Lehmann's bounds on three ¹A′ levels of Li₂H⁵⁺ (isosceles triangle with apex angle 120°, R = 2 bohr)

Two electrons move in the continuum around fixed nuclei: Li(1) and H are each a distance R from Li(2), at an angle of 120°, where R = 2. In atomic units Ĥ = h₁ + h₂ + 1/r₁₂, with h = −∇²/2 − 3/r_Li(1) − 3/r_Li(2) − 1/r_H. Energies omit the nuclear repulsion, 3/2 + 9/2 + 3/3.464 ≈ 6.866. The point group is Cs, with Li(1) at (1.31, 0, 0), Li(2) at (−0.65, −0.38, 0) and H at (−1.96, 1.13, 0). In the sector ¹A′ (totally symmetric), the levels are E₀ ≤ E₁ ≤ …, with each multiplet counted once. Enclose the lowest few together.

Energy bounds are rounded outwards (lower ones and ρ down, upper ones up), and certified gaps are rounded up. Heights above E₀ and their percentages come from the printed bounds.

The states of h below −1.52 are counted by the eigenvalues above 1 of its Birman–Schwinger kernel. Expanding that in 1518 Sturmians, with a bound on the rest, shows that eigenvalue number 19 is at most 0.985, so there are only 18: 13×a′ + 5×a″. Gaussian orbitals |i⟩ approximate those, and 10×a′ + 4×a″ more allow for correlation. Bounds on their residuals prove h ≥ Σ eᵢ|i⟩⟨i| − 1.52(1 − P), where P projects on all 32. These are the main ones used below, with their radius about the centre of charge, their mean inverse distance from each kind of centre (which shows where they sit) and their e:

orbital | √⟨r²⟩ | ⟨1/r_Li(1)⟩ | ⟨1/r_Li(2)⟩ | ⟨1/r_H⟩ | e
1a′ | 0.983 | 0.82 | 2.63 | 0.47 | −6.560
2a′ | 1.35 | 2.69 | 0.88 | 0.32 | −6.285
3a′ | 1.31 | 0.86 | 0.93 | 0.45 | −3.214
4a′ | 1.67 | 0.58 | 0.79 | 0.67 | −3.161

Without repulsion a configuration has its bare energy, the sum of its e. A state with an electron outside P is only known to lie above −6.560 − 1.52 = −8.080, a ceiling on every bound from these orbitals. Bazley's projection restores part of the repulsion: by Cauchy–Schwarz, 1/r₁₂ is at least the operator that is (Q r₁₂ Q)⁻¹ on a set Q of configurations and 0 elsewhere, so that replacement lowers every level.

Alone in Q, a configuration is lifted by 1/⟨r₁₂⟩, which is less than its true ⟨1/r₁₂⟩, while the others stay at their bare energies. The lowest few are:

sector | configuration | bare | ⟨r₁₂⟩ | bare + 1/⟨r₁₂⟩ | ⟨1/r₁₂⟩
¹A′ | (1a′)² | −6.560 − 6.560 = −13.120 | 1.023 | −12.14 | 1.54
¹A′ | 1a′ 2a′ | −6.560 − 6.285 = −12.845 | 1.422 | −12.14 | 1.16
¹A′ | (2a′)² | −6.285 − 6.285 = −12.570 | 1.050 | −11.62 | 1.57
¹A′ | 1a′ 3a′ | −6.560 − 3.214 = −9.774 | 1.526 | −9.12 | 0.921
¹A′ | 1a′ 4a′ | −6.560 − 3.161 = −9.721 | 1.642 | −9.11 | 0.804
¹A′ | 2a′ 3a′ | −6.285 − 3.214 = −9.499 | 1.615 | −8.88 | 0.859
¹A′ | 2a′ 4a′ | −6.285 − 3.161 = −9.446 | 2.146 | −8.98 | 0.622

That projection supplies a ρ ≤ Eₙ. Take the lowest n Ritz functions ψ of K correlated Gaussians, with upper bounds λ and residuals r = (Ĥ − λ)ψ. If their matrix of (Ĥ − x)(Ĥ − ρ) has k negative eigenvalues, then at least k levels lie between x and ρ, so Eₙ₋ₖ > x. That is Lehmann's bound. Even with half its kinetic energy, h is certified to stay above −12.9. So with T the electrons' kinetic energy and any s > 0, Ĥ + c ≥ (T + s)/2 for c = 25.8 + s/2. Dividing the product by Ĥ + c gives a weighted bound, in which (ρ + c)μ takes the place of ‖r‖² when x is near λ, for a certified μ ≥ 2⟨r|(T + s)⁻¹|r⟩. For comparison, "one by one" estimates the gap from applying that to single functions from the top down, each taking as its ρ the better of the result for the level above and Bazley's bound on it.

¹A′ has 23·24/2 (a′⊗a′) + 9·10/2 (a″⊗a″) = 321 configurations. With Q made from the lowest orbitals:

orbitals | size of Q | E₀ ≥ | E₁ ≥ | E₂ ≥ | E₃ ≥
1 | 1 | −12.845 | −12.570 | −12.143 | −9.774
2 | 3 | −12.390 | −11.651 | −11.261 | −9.774
3 | 6 | −12.388 | −11.621 | −11.237 | −9.721
4 | 10 | −12.384 | −11.620 | −11.229 | −9.357
6 | 16 | −12.382 | −11.602 | −11.228 | −9.152
9 | 31 | −12.378 | −11.590 | −11.203 | −9.148
13 | 61 | −12.377 | −11.583 | −11.191 | −9.133
18 | 106 | −12.376 | −11.571 | −11.188 | −9.129
25 | 189 | −12.372 | −11.551 | −11.161 | −9.124
32 | 321 | −12.365 | −11.445 | −11.054 | −9.109

Take n = 3, ρ = −9.109, s = 5 and c = 28.3. In brackets is each Ritz value's gap to its weighted lower bound, with both rounded outwards:

K | λ₀ | λ₁ | λ₂ | seconds
12 | −12.266 (0.768) | −11.195 (1.336) | −10.796 (1.631) | 0.7
24 | −12.308 (0.261) | −11.266 (0.239) | −10.864 (0.457) | 1.3
48 | −12.325 (0.035) | −11.275 (0.067) | −10.880 (0.053) | 2.9
96 | −12.3278 (0.0033) | −11.2785 (0.0065) | −10.8828 (0.0052) | 9.6
192 | −12.32800 (0.00033) | −11.27877 (0.00075) | −10.88300 (0.00062) | 33
384 | −12.328022 (0.000048) | −11.278804 (0.000083) | −10.88301 (0.00013) | 140

At K = 384, the certified gaps compare with the estimates from the matrix's diagonal alone:

level | ‖r‖²/(ρ − λ) | unweighted gap | μ(ρ + c)/(ρ − λ) | weighted gap | one by one
E₀ | 0.554/3.219022 ≈ 0.17 | 0.18 | 7.90×10⁻⁶·19.191/3.219022 ≈ 4.7×10⁻⁵ | 0.000048 | 0.00013
E₁ | 0.513/2.169804 ≈ 0.24 | 0.24 | 9.26×10⁻⁶·19.191/2.169804 ≈ 8.2×10⁻⁵ | 0.000083 | 0.00041
E₂ | 0.399/1.77401 ≈ 0.22 | 0.23 | 1.04×10⁻⁵·19.191/1.77401 ≈ 0.00011 | 0.00013 | 0.00011

level | leading configurations (uncertified) | best enclosure | height above E₀
E₀ | 1a′ 2a′ 49%, (1a′)² 36% | [−12.328070, −12.328022] | —
E₁ | (1a′)² 59%, 1a′ 2a′ 34% | [−11.278887, −11.278804] | [1.049135, 1.049266] (±0.0062%)
E₂ | (2a′)² 80%, 1a′ 2a′ 14% | [−10.88314, −10.88301] | [1.444882, 1.445060] (±0.0062%)